Lower bounds from spin-reflection positivity for a C₁₂H₁₂ non-Kekulé diradical with one hexagon in the Pariser–Parr–Pople model

The molecule is C₁₂H₁₂, with the SMILES [CH2]C(=C)C=C([CH2])c1ccccc1. Its 12 carbons, numbered in that order, have one π orbital each, and the 12 bonds are 1–2–3, 4–5–6, 7–8–9–10–11–12, 2–4, 5–7 and 7–12. The Hamiltonian is H = −t Σ hᵢⱼ + U Σ nᵢ↑nᵢ↓ + Σ Vᵢⱼ(nᵢ − 1)(nⱼ − 1), where hᵢⱼ = Σσ (c†ᵢσ cⱼσ + h.c.) hops along a bond. Here t = 2.4 eV and U = 11.26 eV. The geometry is idealized as flat, with bonds of 1.4 Å, regular rings, radial bonds from the rings and 120° angles in the chains; 1–2–4–5, 2–4–5–7 and 4–5–7–8 are trans. The last sum has each pair of atoms once. At r Å apart, Vᵢⱼ is Ohno's form U/√(1 + (Ur/14.4)²) rounded to 0.01 eV, which at the shortest distances gives 7.59 eV at 1.40 Å, 5.25 eV at 2.425 Å and 4.68 eV at 2.80 Å.

E(M) is the lowest energy of this finite lattice model with 12 π electrons and Sᶻ = M, that is, with total spin at least M. We certify these energies and the spin gap.

Bounds are rounded outwards (lower ones down, upper ones up), unless marked ≈. Differences and percentages come from the printed numbers, and errors marked < are rounded up.

Atoms 1, 3, 4, 6, 7, 9 and 11 form one sublattice, against five in the other, and we start from half the difference, M = 1. Exchange particles and holes for the down spins, with a sign on one sublattice. A state becomes a 792×792 matrix W, indexed by the occupations a of seven up electrons and b of seven down holes. H acts as L(W) = TW + WT + D∘W, where T is the spinless hopping, ∘ multiplies entries, and D(a, b) = ½Σᵢⱼ Vᵢⱼ(aᵢ − bᵢ)(aⱼ − bⱼ) with Vᵢᵢ = 11.26 eV. Moving one electron from atom 1 to 2 costs D = 11.26 − 7.59 = 3.67 eV. The matrix V has no eigenvalue below 1.68 eV, so the cross term −a·Vb is minus a Gram matrix.

Replacing a Hermitian W by |W| can't raise that term and changes no other, so some lowest state has W₀ ⪰ 0 (Lieb). If W ≻ 0 and L(W) ⪰ eW, then E(1) tr(W₀W) = tr(W₀L(W)) ≥ e tr(W₀W). This matrix form of Barta's bound needs only 792×792 factorizations for 627,264 amplitudes. The Hückel levels are ±5.367, ±4.435, ±3.394, ±2.400, ±1.837 and 0 (twice) eV. W = 1 has L(W) = 2T, so the lowest seven give e ≈ 2×(−17.433) = −34.866 eV. The best determinant found gives −23.94942 eV and a converged Lanczos vector −25.25797 eV. Errors below are measured from the latter, as shares of the correlation energy between the two, 1.30855 eV.

The matrix exp(−βT) is a projected spin-density-wave state, and multiplying its entries by exp(−gD), a Jastrow factor, keeps it positive (β and g are in 1/eV). With tr W² = 1 and δ = 10⁻⁷ added to the diagonal, the largest e and the Rayleigh quotient bracket E(1) (a dash is below −100):

β | g = 0 | g = 0.02 | g = 0.05 | g = 0.07 | g = 0.1
0.3 | [−35.1, −22.1] | [−27.8, −21.8] | [−27.0, −21.2] | [−27.3, −20.6] | [−27.8, −19.7]
0.5 | [–, −23.5] | [−73, −23.7] | [−29.2, −23.8] | [−26.19, −23.7] | [−26.7, −23.2]
0.7 | [–, −23.6] | [–, −24.1] | [−42, −24.54] | [−27.8, −24.60] | [−26.7, −24.42]
1.5 | [–, −23.4] | [–, −24.1] | [−75, −24.83] | [−60, −25.05] | [−47, −25.10]
3 | [–, −23.4] | [–, −24.1] | [–, −24.79] | [–, −25.02] | [–, −25.10]
10 | [–, −23.4] | [–, −24.1] | [–, −24.78] | [–, −25.02] | [–, −25.09]

The best lower bound here, at β = 0.5 and g = 0.07, errs by 71%, and the best upper bound, at β = 1.5 and g = 0.1, by 12%. The latter state's own lower bound is worse than that of W = 1. Lanczos vectors grown from W = 1 needn't be positive, so δ is tuned for their lower bounds.

steps | least eigenvalue of W | δ | E(1) ≥ | error | E(1) ≤ | error
4 | −0.04 | 0.1 | −29.78 | 346% | −19.542 | 437%
8 | −0.02 | 0.1 | −26.59 | 102% | −24.221 | 79%
12 | −0.02 | 0.1 | −29.49 | 323% | −25.186 | 5.5%
16 | −0.005 | 0.1 | −30.50 | 401% | −25.2544 | 0.27%
24 | −2×10⁻⁴ | 0.001 | −27.52 | 173% | −25.25794 | 0.0023%
32 | −7×10⁻⁶ | 3×10⁻⁵ | −25.93 | 51% | −25.25797 | <0.0008%

After 99 Lanczos steps, W's eigenvalues begin 0.942, 0.170, 0.120, 0.110 and 0.108, and 73 of the 792 are below 10⁻⁷. With δ = 10⁻¹⁰ it proves −25.25799 ≤ E(1) ≤ −25.25797 eV, in 11 s. Other sectors go the same way.

M | size of W | free electrons | E(M) ≥ | E(M) ≤ | E(M) − E(M − 1)
0 | 924 | −34.866 | −25.2580 | −25.2579 | –
1 | 792 | −34.866 | −25.2580 | −25.2579 | [−0.0001, 0.0001]
2 | 495 | −31.192 | −22.3141 | −22.3140 | [2.9438, 2.9440]
3 | 220 | −26.392 | −18.5067 | −18.5066 | [3.8073, 3.8075]
4 | 66 | −19.604 | −13.3508 | −13.3507 | [5.1558, 5.1560]
5 | 12 | −10.734 | −7.2200 | −7.2199 | [6.1307, 6.1309]
6 | 1 | 0.000 | 0.0000 | 0.0000 | [7.2199, 7.2200]

So E(1) belongs to a triplet, no state lies more than 0.0001 eV below it, and the lowest state of higher spin is 2.9438 to 2.9440 eV above it, against 3.674 eV for free electrons.